12 + 8 + 3 unequal charges on the sphere S² with the logarithmic repulsion −ln r

23 classical particles lie on the unit sphere in ℝ³: 12 of kind A with charge q = 1, 8 of kind B with charge q = 2 and 3 of kind C with charge q = 3. A pair at chord distance r has the energy qq′ times −ln r. Enclose the lowest total energy E₀.

Bounds are rounded outwards (lower ones down, upper ones up). Unless stated otherwise, gaps come from the printed bounds.

With t = x·y = 1 − r²/2, two unit charges have f(t) = −½ ln(2 − 2t). The zonal polynomials of S² are P₁ = t, P₂ = (3t² − 1)/2, P₃ = (5t³ − 3t)/2, P₄ = (35t⁴ − 30t² + 3)/8, … By the addition theorem, Σ_ij z_i z_j P_k(t_ij) ≥ 0 for any weights z.

First take z = q. Then any h = Σ c_k P_k ≤ f with c₁, c₂, … ≥ 0 gives E₀ ≥ [1369c₀ − 71h(1)]/2, as Σq = 37 and Σq² = 71. That is the Delsarte–Yudin problem for M = 1369/71 ≈ 19.282 equal particles. If their low multipoles vanished, a particle's partners would have Σ t^j = M⟨t^j⟩ − 1, with the uniform average ⟨t^j⟩, that is −1, 5.4272, −1, 2.8563, −1, 1.7545, … The best h of degree m touches f at the nodes t of their Gauss or Radau rule, with weights w, and proves 35.5 Σ w f. The table uses the unrounded t and w.
m | t (w) | f(t) | lower bound
1 | −0.055 (18.28) | −0.3732 | −242.3
2 | −1 (4.52), 0.256 (13.76) | −0.6931, −0.1986 | −208.4
3 | −0.608 (8.96), 0.477 (9.32) | −0.5840, −0.02271 | −193.26
4 | −1 (1.95), −0.351 (9.07), 0.570 (7.25) | −0.6931, −0.4969, 0.07554 | −188.68
5 | −0.803 (4.69), −0.116 (7.75), 0.627 (5.84) | −0.6413, −0.4014, 0.1467 | −186.76
6 | −1 (0.92), −0.666 (5.11), −0.020 (6.86), 0.644 (5.38) | −0.6931, −0.6019, −0.3563, 0.1696 | −186.38

A single h touches f at the same t for all pairs, whatever their charges. Instead give pairs of the kinds a and b their own h_ab = c_ab + Σ G_k[a, b] P_k ≤ f. If the matrices G_k are positive semidefinite, each multipole term T_k = ½ Σ_ij q_i q_j G_k[a_i, a_j] P_k(t_ij) is nonnegative, and E is a constant plus Σ_pairs qq′(f − h_ab) + Σ T_k. A certificate of degree 3, checked in interval arithmetic, is
h_AA = −0.2455 + 0.642 P₁ + 0.248 P₂ + 0.107 P₃
h_AB = −0.2461 + 0.629 P₁ + 0.234 P₂ + 0.09 P₃
h_AC = −0.2482 + 0.616 P₁ + 0.22 P₂ + 0.076 P₃
h_BB = −0.2478 + 0.617 P₁ + 0.223 P₂ + 0.076 P₃
h_BC = −0.2508 + 0.604 P₁ + 0.209 P₂ + 0.064 P₃
h_CC = −0.2542 + 0.592 P₁ + 0.197 P₂ + 0.054 P₃
The G_k pass an exact positivity test, with determinants 3.0×10⁻⁷, 5.1×10⁻⁷, 0. The constant is qq′c_ab for each pair, less ½q² Σ_k G_k[a, a] for each particle:
E₀ ≥ 66 × (−0.2455) + 192 × (−0.2461) + 108 × (−0.2482) + 112 × (−0.2478) + 144 × (−0.2508) + 27 × (−0.2542) − 6 × 0.997 − 16 × 0.916 − 13.5 × 0.843 = −193.0105.

Semidefinite programs give the best certificates. The middle columns are the dual optimum's nearest shell with at least 0.05 partners, as t (partners), and are uncertified.
degree | A around A | A around B | A around C | B around B | B around C | C around C | lower bound | seconds
1 | −0.001 (11) | −0.03 (12) | −0.06 (12) | −0.06 (7) | −0.091 (8) | −0.123 (2) | −242.1 | 0.1
2 | 0.33 (8.89) | 0.29 (8.88) | 0.247 (8.39) | 0.248 (5.53) | 0.203 (5.7) | 0.156 (2) | −208.1 | 0.1
3 | 0.569 (6.58) | 0.518 (6.13) | 0.461 (4.43) | 0.465 (3.1) | 0.405 (5.12) | 0.342 (1.07) | −192.84 | 0.2
5 | 0.752 (4.57) | 0.681 (2.72) | 0.592 (3.47) | 0.607 (3.08) | 0.516 (2.61) | 0.424 (1.45) | −185.95 | 0.3
8 | 0.813 (2.18) | 0.717 (2.95) | 0.646 (3.84) | 0.61 (2.51) | 0.524 (2.38) | 0.438 (0.79) | −185.048 | 0.6
13 | 0.811 (1.91) | 0.726 (2.96) | 0.647 (4.04) | 0.626 (1.93) | 0.539 (2.77) | −0.113 (1.12) | −184.9623 | 1.1
22 | 0.812 (1.69) | 0.726 (3.13) | 0.648 (4.23) | 0.626 (2.01) | 0.539 (2.23) | 0.446 (0.39) | −184.9609 | 2.5

The best of 800 numerical descents (point group C1) has its nearest pairs in these ranges (up to four in a row).
pairs | t (partners) | energy of all such pairs
A around A | 0.84 to 0.79 (2), 0.47 to 0.46 (0.33), 0.38 to 0.15 (1.5), 0.08 to 0.02 (1.17) | −17.52085
A around B | 0.76 to 0.66 (3), 0.36 to −0.27 (5.25), −0.35 to −0.64 (1.63), −0.71 to −0.98 (2.13) | −45.67712
A around C | 0.68 to 0.58 (3.67), 0.23 to 0.17 (1.67), 0.07 (0.33), −0.08 to −0.23 (1.67) | −30.17243
B around B | 0.66 to 0.6 (2.25), 0.16 to 0.08 (1.25), −0.15 to −0.18 (0.75), −0.25 to −0.3 (0.5) | −29.84520
B around C | 0.58 to 0.55 (1.67), −0.01 to −0.14 (2.33), −0.24 (0.33), −0.42 to −0.46 (0.67) | −56.69765
C around C | 0.46 (0.67), 0.37 (0.67), −0.11 (0.67) | −4.98719
So −184.9609 ≤ E₀ ≤ −184.9004. Relative to the correlation energy (the 59.55 saved over random positions), the gap is 2.5% with a single h of degree 6, and with matrices 96% at degree 1, 39% at 2, 13% at 3, 1.8% at 5, 0.25% at 8, 0.10% at 13 and 0.10% at 22.

From unrounded values, the last gap comes from f − h on AB pairs (11%), T₅ (9%), T₉ (9%), T₈ (8%) and other terms, each no larger (63% in all). In the degree-22 certificate, the top eigenvectors of G₁, G₂, …, times the charges, weight a C 2.83, 2.51, 2.05, 1.47, 0.81, 0.09, −0.63 times as much as an A, against the charge ratio 3.